Bazley's bounds for two charged anyons with statistics parameter 1/2 in a trap

Two anyons in a plane gain the phase exp(iπα), α = 1/2, on exchange, and their wavefunction vanishes at contact. They have H = ½(p₁² + p₂² + r₁² + r₂²) + V in oscillator units, with V = 0.5/r at distance r. E is the third level with relative angular momentum α and an unexcited centre of mass.

Bounds are rounded outwards (lower ones down, upper ones up). Gaps and other percentages come from the printed numbers.

Write the state as f(r) times the free r^(1/2) exp(−r²/4). On f, H = 5/2 + K + V, and means ⟨…⟩ have the weight r² exp(−r²/2). Here Krᵏ = k rᵏ − k(k + 1) rᵏ⁻², so Kr² = −6 + 2r² and Kr⁴ = −20r² + 4r⁴. ⟨Krᵏ⟩ = 0 and ⟨r⟩ = μ = 2√(2/π) ≈ 1.595769 give ⟨r²⟩ = 3, ⟨r³⟩ = 4μ, ⟨r⁴⟩ = 15, ⟨r⁵⟩ = 24μ, ⟨r⁶⟩ = 105, ⟨r⁷⟩ = 192μ, ⟨r⁸⟩ = 945 and ⟨r⁹⟩ = 1920μ.

K has eigenfunctions f₀ = 1, f₁ = 1 − (1/3)r² and f₂ = 1 − (2/3)r² + (1/15)r⁴, at 0, 2 and 4, and ⟨f₁²⟩ = ⟨1 − (2/3)r² + (1/9)r⁴⟩ = 1 − 2 + 5/3 = 2/3 and ⟨f₂²⟩ = ⟨1 − (4/3)r² + (26/45)r⁴ − (4/45)r⁶ + (1/225)r⁸⟩ = 1 − 4 + 26/3 − 28/3 + 21/5 = 8/15. If P projects on the first n, Schwarz's inequality gives Bazley's V ≥ P(PV⁻¹P)⁻¹P. K plus this smaller operator is an n × n matrix with all other levels untouched, so its levels are lower bounds. V⁻¹ = r/0.5 needs
⟨f₀|r|f₀⟩ = ⟨r⟩ = μ
⟨f₀|r|f₁⟩ = ⟨r − (1/3)r³⟩ = μ − (4/3)μ = −(1/3)μ
⟨f₁|r|f₁⟩ = ⟨r − (2/3)r³ + (1/9)r⁵⟩ = μ − (8/3)μ + (8/3)μ = μ
⟨f₀|r|f₂⟩ = ⟨r − (2/3)r³ + (1/15)r⁵⟩ = μ − (8/3)μ + (8/5)μ = −(1/15)μ
⟨f₁|r|f₂⟩ = ⟨r − r³ + (13/45)r⁵ − (1/45)r⁷⟩ = μ − 4μ + (104/15)μ − (64/15)μ = −(1/3)μ
⟨f₂|r|f₂⟩ = ⟨r − (4/3)r³ + (26/45)r⁵ − (4/45)r⁷ + (1/225)r⁹⟩ = μ − (16/3)μ + (208/15)μ − (256/15)μ + (128/15)μ = μ.
Normalized, V⁻¹ ≈ [[3.192, −1.303, −0.2913], [−1.303, 4.787, −1.784], [−0.2913, −1.784, 5.984]], which is inverted before rounding.
For n = 3, inverting and adding K gives [[0.367, 0.120, 0.054], [0.120, 2.274, 0.088], [0.054, 0.088, 4.196]], with third eigenvalue 4.201 < 6, so E − 5/2 ≥ 4.200.

Rayleigh–Ritz in the same functions gives upper bounds. Here are the bounds on E − 5/2, with gaps relative to V's shift of this level, about 0.291.
n | lower | upper | gap
3 | 4.200 | 4.314 | 39%
4 | 4.237 | 4.299 | 21%
8 | 4.270 | 4.293 | 7.9%
16 | 4.2818 | 4.2919 | 3.5%
32 | 4.2869 | 4.2917 | 1.6%
The last step divides the gap by 3.5/1.6 ≈ 2.2 ≈ 2^1.1, and 96% of the rest is the lower bound's, measured from the middle of the final enclosure. Even functions miss the cusp f′(0)/f(0) = 1/4. Inner projections and Rayleigh–Ritz on 8 powers of r, odd ones included (30 ms), give 4.291489776 ≤ E − 5/2 ≤ 4.291489790. Altogether 6.791489776 ≤ E ≤ 6.791489790.